Closing an energy window from both sides: 6 electrons in 6 orbitals of the molecule CC(N)N=O with its N4–O bond stretched to 1.70 Å

The molecule C₂H₆N₂O (SMILES CC(N)N=O, with its heavy atoms numbered from the left), with its N4–O bond stretched from 1.21 to 1.70 Å. Bond lengths in Å: C2–N4 1.46. We keep 6 electrons in 6 atom-centred combinations of RHF/6-31G* orbitals, and freeze the other 34. They are 1 = sp(C2→N4), 2 = sp(N4→C2), 3 = sp(N4), 4 = sp(N4→O), 5 = p(O→N4), 6 = p(N4).

H = Σ h_pq E_pq + ½ Σ (pq|rs)(E_pq E_rs − δ_qr E_ps), where E_pq = a_p†a_q + b_p†b_q, and a and b annihilate up and down electrons. Our bounds are for this finite model, defined by these rounded integrals, with h_pq = h_qp, (pq|rs) = (qp|rs) = (rs|pq) and all others zero. Repulsion integrals under 5 were replaced by their mean field. All energies are in millihartree.
h11 = −2351, h22 = −3682, h33 = −3532, h44 = −3575, h55 = −2005, h66 = −3243, h12 = −502, h13 = −137, h14 = −128, h15 = −20, h16 = 8, h23 = −165, h24 = −113, h25 = −20, h26 = −6, h34 = −158, h35 = −87, h45 = −225, h46 = −2, h56 = 2
(11|11) = 783, (11|22) = 517, (11|33) = 354, (11|44) = 389, (11|55) = 227, (11|66) = 385, (22|22) = 934, (22|33) = 650, (22|44) = 707, (22|55) = 308, (22|66) = 669, (33|33) = 800, (33|44) = 617, (33|55) = 296, (33|66) = 625, (44|44) = 849, (44|55) = 412, (44|66) = 645, (55|55) = 854, (55|66) = 358, (66|66) = 655
(12|12) = 18, (13|13) = 10, (14|14) = 6, (23|23) = 55, (24|24) = 65, (26|26) = 58, (34|34) = 54, (36|36) = 86, (45|45) = 10, (46|46) = 55
(11|12) = 32, (11|13) = −46, (11|14) = −18, (11|15) = −5, (11|23) = 32, (11|24) = 27, (11|25) = 5, (11|34) = −23, (11|35) = 5, (22|12) = 26, (22|14) = 7, (22|23) = 51, (22|24) = 30, (22|25) = 11, (22|34) = −24, (22|35) = 12, (22|45) = −7, (33|12) = −9, (33|13) = 32, (33|14) = 13, (33|24) = −56, (33|25) = 10, (33|34) = −5, (33|35) = 14, (33|45) = −7, (44|13) = 15, (44|14) = 20, (44|23) = −24, (44|24) = 33, (44|34) = 53, (44|45) = 9, (55|13) = 6, (55|14) = 14, (55|23) = −23, (55|24) = 6, (55|25) = −5, (55|34) = 36, (55|35) = −23, (55|45) = −14, (66|13) = 13, (66|14) = 11, (66|23) = 15, (66|24) = 7, (66|25) = 6, (66|34) = 20, (66|35) = 6, (66|45) = −5
(12|23) = 8, (12|24) = 8, (12|34) = −8, (13|23) = −8, (13|24) = −10, (13|34) = 7, (14|23) = −8, (14|34) = 7, (23|24) = −7, (23|34) = −40, (26|36) = 35, (26|46) = 22, (34|35) = −5, (34|45) = 5, (36|46) = 35

We want a narrow window on the energy E of the lowest singlet. Is the lower bound or the trial state more at fault? The variational 2-RDM (two-electron reduced density matrix) lower bound, or bootstrap, is a semidefinite program. Its unknowns are the one- and two-body moments (expectation values), and it minimizes ⟨H⟩ under conditions that the true state meets. The moments that it finds, the minimizer, need not be those of any state. They can be taken real, and averaged over spin rotations. We start with the sum rules ⟨N⟩ = 6, ⟨E_pq N⟩ = 6⟨E_pq⟩ and ⟨S²⟩ = 0, and with ⟨O†O⟩ ≥ 0 for every O that removes two electrons (the P condition), adds two (Q) or moves one (G). At each step we try further conditions, going on to larger ones, up to a limit, if none gains much. We shortlist them by their results, and from that list keep the cheapest that gains at least half as much as the best. We then try some larger trial states, and take the smallest that would gain more than that condition did. As if full CI were out of reach, we allow at most 148 coefficients.

For orbital 1, say, α1 = a1†a1, β1 = b1†b1, α1′ = 1 − α1, n1 = E11, m1 = 2 − n1, q1 = n1 − 1, S1 is its spin, and s1 projects on single occupation. A configuration lists the number of electrons in each orbital. The upper bound comes from a cheap configuration-interaction (CI) trial state, here CI with a fixed number of electrons in each group of orbitals (2 in {1,2}, 2 in {3,6}, 2 in {4,5}), at −12856.174. Its main configurations, with their weights rounded down, are 112110 30.0%, 112200 21.9%, 022110 19.3%, 022200 11.0%, 202110 5.8%, 202200 5.4%. We pair the orbitals whose charges are most anticorrelated in the minimizer, and later add configurations in order of their gains in perturbation theory. Numbers are computed in floating point unless they are called proved. Proved bounds are rounded outwards. Unproved energies and gains can be off by 1 in their last digit, as we round them so that they add up. Working uses the printed numbers, an expectation value given without working uses the unrounded moments, and a 0 may be a small number rounded.

Step 1. P, Q and G give −12884.813, which leaves a gap of 28.639. We show a few of the moments, rounded, in units of 10⁻⁴. We mostly pick ones that differ a lot from the trial state's, or that a test below depends on.
moment | meaning | trial state | minimizer
n6 | electrons in p(N4) | 286 | 432
q5 | excess electrons in p(O→N4) | −3431 | −3021
s5 | p(O→N4) singly occupied | 5605 | 5937
S2·S5 | spin correlation of sp(N4→C2) and p(O→N4) | −110 | −225
S4·S5 | spin correlation of sp(N4→O) and p(O→N4) | −4199 | −4315
E41 | an electron from sp(C2→N4) to sp(N4→O) | 0 | 1000
E42 | an electron from sp(N4→C2) to sp(N4→O) | 0 | 566
Against the trial state, the minimizer changes the terms of H that move no electrons by +1.66. Among the others, it saves most on moving an electron from sp(C2→N4) to sp(N4→O) (−16.65), then an electron from sp(N4→C2) to sp(N4→O) (−15.99).

Erdahl's T1 condition is ⟨O†O + OO†⟩ ≥ 0 for any sum O of products of three annihilators. The three-body terms cancel. T2 is like T1, but for products of a creator followed by two annihilators. The negative eigenvalues of the whole T1 matrix, over spin orbitals, add up to −1684 in those units, with most weight on products of the orbitals 123 (8%), 456 (7%), 336 (6%) and 366 (6%). Those of T2 add up to −7092, led by 3†45 (4%), 6†12 (3%), 3†12 (3%) and 4†36 (2%).

To find the numbered tests, we scan thousands of simple inequalities at the minimizer, and pick a few that it breaks, favouring short ones with a large estimated gain.

(1) X = α4 + α5 + α6 − 1 takes integer values, so X(X − 1) ≥ 0.
⟨½X(X − 1)⟩ = ⟨1 − α4 − α5 − α6 + α4α5 + α4α6 + α5α6⟩ = 10000 − 6585 − 3489 − 216 + 94 + 117 + 73 = −6, which is impossible. The trial state gives 1.7. Mixing in 6/7.7 ≈ 78% of the trial state would repair it, so alone it can close at most that much of the gap.

T2′ extends T2 by letting each of its two squares add its own single annihilators, on any of the same orbitals, to O. Braces limit O to some orbitals. Three sets in braces give the orbitals for each of O's three factors. Doublet or quartet limits O to that spin. We can ask that a few orbitals have a positive reduced density matrix, with only the electron numbers and spins that the other orbitals can complete. Its higher moments are new unknowns, shared with any other condition on those orbitals.
A condition's cost is its number of Lagrange multipliers: one for an equation or inequality, and r(r + 1)/2 for each spin block with r rows, which makes 2034 for P, Q and G. Its least eigenvalue is that of its matrix at the current minimizer, in the moments' units, with a row for each distinct product of operators. Its gain is the rise in the bound when we add it and solve again. A density matrix has a row for each allowed state. Higher moments are chosen to make the least eigenvalue as large as possible, even where kept conditions share them.
To search for good orbitals for a type of condition, we estimate the gains of many choices, solve with up to three of the most promising, and list the best. Other candidates may just take the orbitals of a numbered test. In all we solve with 13 conditions, and list 5.
condition | cost | least eigenvalue | gain
(1) alone | 1 | – | 0.022
quartet T2 on {3,4}†{3,5}{4,5} | 21 | −28 | 0.322
T2 on {1,2} | 39 | 9.1 | 0.000
density matrix of {1,2,4} | 105 | −1.9 | 0.836
T2′ on {3,5}†{5}{3,4} | 115 | −12 | 0.078
We keep the density matrix of {1,2,4}, and the gap falls to 27.803.

We can also lower the upper bound. The trial state has 37 coefficients, one for each spin-adapted configuration, and we try some with more.
trial state | coefficients | fall in energy
CI with at most two singly occupied orbitals | 110 | −327.410
CISD (up to two electrons moved from 112110) | 119 | 11.245
multireference CISD (up to two electrons moved from 112110 or 112200) | 128 | 13.260
multireference CISD (up to two electrons moved from 112110, 112200 or 022110) | 136 | 15.844
We move to CISD (up to two electrons moved from 112110), at −12867.419, and the gap falls to 16.558.

Step 2.
moment | meaning | trial state | minimizer
m3 | holes in sp(N4) | 40 | 423
n6 | electrons in p(N4) | 36 | 440
q2m3 | excess electrons in sp(N4→C2) times holes in sp(N4) | 10 | 126
S1·S2 | spin correlation of sp(C2→N4) and sp(N4→C2) | −4058 | −4125
E63² | a pair from sp(N4) to p(N4) | −248 | −2260

The negative eigenvalues of T1 add up to −1642, led by 123 (7%), 456 (7%), 345 (6%) and 366 (6%). Those of T2 add up to −7201, led by 3†45 (4%), 6†45 (3%), 6†12 (3%) and 5†36 (3%).

(2) This tests the amplitude for moving an electron from sp(C2→N4) to p(O→N4) with the T1 operators u = a1a2a3, v = a1a2a4 and w = a2a3a5, writing (u,v) for ⟨u†v + vu†⟩.
(u,u) = ⟨α1α2α3 + α1′α2′α3′⟩ = ⟨α3′ + α1α2 − α1α3′ − α2α3′⟩ = 211 + 12 − 87 − 139 = −3, which is already impossible
(v,v) = ⟨α1α2α4 + α1′α2′α4′⟩ = ⟨1 − α1 − α2 − α4 + α1α2 + α1α4 + α2α4⟩ = 10000 − 3891 − 6029 − 6583 + 12 + 2586 + 3907 = 2
(w,w) = ⟨α2α3α5 + α2′α3′α5′⟩ = ⟨α3′ − α2α3′ + α2α5 − α3′α5⟩ = 211 − 139 + 2110 − 82 = 2100
(u,v) = ⟨−a4†a3 + a4†a3α1 + a4†a3α2⟩ = −75 + 53 + 29 = 7
(u,w) = ⟨a5†a1α2 − a5†a1α3′⟩ = 125 − (−6) = 131
(v,w) = ⟨−a1†a4†a5a3⟩ = 7
For O = 16u − 7v − w, (O,O) = 256(−3) + 49(2) + 2100 − 224(7) − 32(131) + 14(7) = −4232, which is impossible. The trial state gives 1112.

We solve with 12 conditions, and list 6.
condition | cost | least eigenvalue | gain
(2) with any coefficients | 6 | −14 | 0.154
quartet T2 on {3,4}†{3,5}{4,5} | 21 | −26 | 0.297
T2 on {1,2} | 39 | 13 | 0.000
T1 on {2}{1,5}{3,4} | 46 | −14 | 0.173
density matrix of {3,4,5} | 105 | −4.2 | 0.722
quartet T2 on {3,4}†{1,3,4,5}{2,3,4,5} | 210 | −54 | 1.741
We keep quartet T2 on {3,4}†{1,3,4,5}{2,3,4,5}, and the gap falls to 14.817.

trial state | coefficients | fall in energy
the same CI with 020112, 110202 and 020202 added | 122 | 4.764
the same CI with 020112, 110202, 020202, 200112, 022002, 021102, 021012 and 220200 added | 127 | 6.392
multireference CISD (up to two electrons moved from 112110 or 112200) | 128 | 2.015
multireference CISD (up to two electrons moved from 112110, 112200 or 022110) | 136 | 4.599
We move to the same CI with 020112, 110202 and 020202 added, at −12872.183, and the gap falls to 10.053.

Step 3.
moment | meaning | trial state | minimizer
m3 | holes in sp(N4) | 153 | 385
n6 | electrons in p(N4) | 148 | 437
q5n6 | excess electrons in p(O→N4) times electrons in p(N4) | −64 | −150
S5·S6 | spin correlation of p(O→N4) and p(N4) | 0 | −35
E63² | a pair from sp(N4) to p(N4) | −1429 | −2173
Against the trial state, the minimizer changes the terms of H that move no electrons by +6.41. Among the others, it saves most on moving a pair from sp(N4) to p(N4) (−6.40), then an electron from sp(N4) to sp(N4→C2) (−2.80), then a pair from sp(N4→O) to p(N4) (−2.18).

The negative eigenvalues of T1 add up to −1173, led by 123 (9%), 366 (6%), 345 (6%) and 456 (6%). Those of T2 add up to −5320, led by 6†12 (3%), 3†45 (3%), 3†12 (2%) and 6†45 (2%).

(3) This tests the amplitude for moving an electron from sp(C2→N4) to sp(N4→O) with the T1 operators u = a4a5a6 and v = a1a5a6.
(u,u) = ⟨α4α5α6 + α4′α5′α6′⟩ = ⟨1 − α4 − α5 − α6 + α4α5 + α4α6 + α5α6⟩ = 10000 − 6579 − 3482 − 218 + 95 + 121 + 60 = −3, which is already impossible
(v,v) = ⟨α1α5α6 + α1′α5′α6′⟩ = ⟨1 − α1 − α5 − α6 + α1α5 + α1α6 + α5α6⟩ = 10000 − 3889 − 3482 − 218 + 1300 + 87 + 60 = 3858
(u,v) = ⟨−a4†a1 + a4†a1α5 + a4†a1α6⟩ = −507 + 340 + (−8) = −175
For O = 20u + v, (O,O) = 400(−3) + 3858 + 40(−175) = −4342, which is impossible. The trial state gives 926. So alone it can close at most 4342/5268 ≈ 82% of the gap.

We solve with 10 conditions, and list 6.
condition | cost | least eigenvalue | gain
(3) alone | 1 | – | 0.106
T1 on {5}{6}{1,4} | 13 | −11 | 0.109
T2 on {1,2} | 39 | 14 | 0.000
density matrix of {3,4,5} | 105 | −2.4 | 0.290
T2′ on {3}†{4,5}{3,4,5} | 111 | −7.5 | 0.015
quartet T2 on {2,3,4}†{1,2,3,4}{2,3,4,5} | 465 | −30 | 1.676
We keep quartet T2 on {2,3,4}†{1,2,3,4}{2,3,4,5}, and the gap falls to 8.377.

trial state | coefficients | fall in energy
the same CI with 200202, 200112 and 022002 added | 125 | 2.556
the same CI with 200202, 200112, 022002, 020022, 110022, 220200, 002202 and 020220 added | 130 | 4.030
We move to the same CI with 200202, 200112 and 022002 added, at −12874.739, and the gap falls to 5.821.

Step 4.
moment | meaning | trial state | minimizer
m3 | holes in sp(N4) | 240 | 367
n6 | electrons in p(N4) | 242 | 427
S5·S6 | spin correlation of p(O→N4) and p(N4) | 0 | −40
E43 | an electron from sp(N4) to sp(N4→O) | 135 | 174
E63² | a pair from sp(N4) to p(N4) | −1981 | −2224

The negative eigenvalues of T1 add up to −959, led by 123 (9%), 356 (8%), 124 (8%) and 456 (7%). Those of T2 add up to −3459, led by 3†45 (3%), 5†12 (3%), 4†36 (3%) and 6†12 (3%).

We solve with 7 conditions, and list 4.
condition | cost | least eigenvalue | gain
density matrix of {3,4,5} | 105 | −1.3 | 0.119
quartet T2 on {3,4,5,6} | 300 | −17 | 0.084
density matrices of {1,2,5}, {1,4,5}, {2,4,5} and {3,4,5} | 420 | −1.7 | 0.613
density matrix of {1,2,3,4} | 860 | −0.93 | 1.618
We keep the density matrix of {1,2,3,4}, and the gap falls to 4.203.

trial state | coefficients | fall in energy
the same CI with 110022, 020022 and 220200 added | 128 | 1.148
the same CI with 110022, 020022, 220200, 202002, 002202, 020220, 002022 and 021012 added | 133 | 1.824
We move to the same CI with 110022, 020022, 220200, 202002, 002202, 020220, 002022 and 021012 added, at −12876.563, and the gap falls to 2.379.

Step 5.
moment | meaning | trial state | minimizer
n6 | electrons in p(N4) | 284 | 368
S1·S4 | spin correlation of sp(C2→N4) and sp(N4→O) | −130 | −167
S1·S5 | spin correlation of sp(C2→N4) and p(O→N4) | 65 | 101
E64² | a pair from sp(N4→O) to p(N4) | −428 | −576
E63E64 | electrons from sp(N4) to p(N4) and from sp(N4→O) to p(N4) | −83 | −162
Against the trial state, the minimizer changes the terms of H that move no electrons by +0.64. Among the others, it saves most on moving a pair from sp(N4→O) to p(N4) (−0.81), then two electrons from sp(N4) and sp(N4→O) to p(N4) (−0.55), then an electron from sp(N4) to sp(N4→O) (−0.55).

The negative eigenvalues of T1 add up to −544, led by 123 (10%), 456 (8%), 236 (6%) and 356 (6%). Those of T2 add up to −2129, led by 6†45 (4%), 5†36 (4%), 3†45 (4%) and 5†45 (3%).

Three-positivity is ⟨O†O⟩ ≥ 0 for every O with terms of degree one and three, with the three-body moments as new unknowns.
We solve with 11 conditions, and list 5.
condition | cost | least eigenvalue | gain
density matrices of {1,2,5}, {1,4,5}, {2,4,5} and {3,4,5} | 420 | −1.6 | 0.511
density matrix of {2,3,4,5} | 860 | −0.82 | 1.084
three-positivity on {2,4,5} | 1094 | −4.0 | 0.144
quartet T2 on {2,3,4,5,6}†{1,4,5,6}{3,4,5,6} | 1275 | −17 | 0.288
T2′ on {2,4,5}†{2,3,4}{2,3,5} | 1446 | −14 | 0.240
We keep the density matrix of {2,3,4,5}, and the gap falls to 1.295.

trial state | coefficients | fall in energy
the same CI with 200022, 010212 and 220020 added | 136 | 0.252
the same CI with 200022, 010212, 220020, 200220, 100212, 120102, 210102 and 120012 added | 141 | 0.405
The condition gained more, so the trial state stays.

We stop here, at our limit of five steps.

These five additions cost 2500. Leaving out each addition in turn would lose 0.000, 0.000, 0.083, 1.473 and 1.084. So quartet T2 on {3,4}†{1,3,4,5}{2,3,4,5}, for one, could now be dropped. For comparison, with the last trial state, P, Q and G would leave 3.011 with all of T1 at a cost of 2695, or 0.569 with all of T2′ at a cost of 30201.

For the conditions that we kept, the Lagrange multipliers write H as a constant plus terms with nonnegative expectation values (a sum-of-squares certificate, too long to print). Rounding them and the trial state, checking in exact arithmetic and rounding the result outwards proves −12877.859 ≤ E ≤ −12876.563.
Evaluating the certificate in the trial state shows where the remaining gap is, rounded so as to add up: 0.172 in P, 0.272 in Q, 0.432 in G, 0.004 in the density matrix of {1,2,4}, 0.173 in quartet T2 on {2,3,4}†{1,2,3,4}{2,3,4,5}, 0.126 in the density matrix of {1,2,3,4} and 0.116 in the density matrix of {2,3,4,5}. The other condition has under 0.001. Full CI, which is affordable here, gives −12877.041, so 0.478 of the gap is the trial state's own error.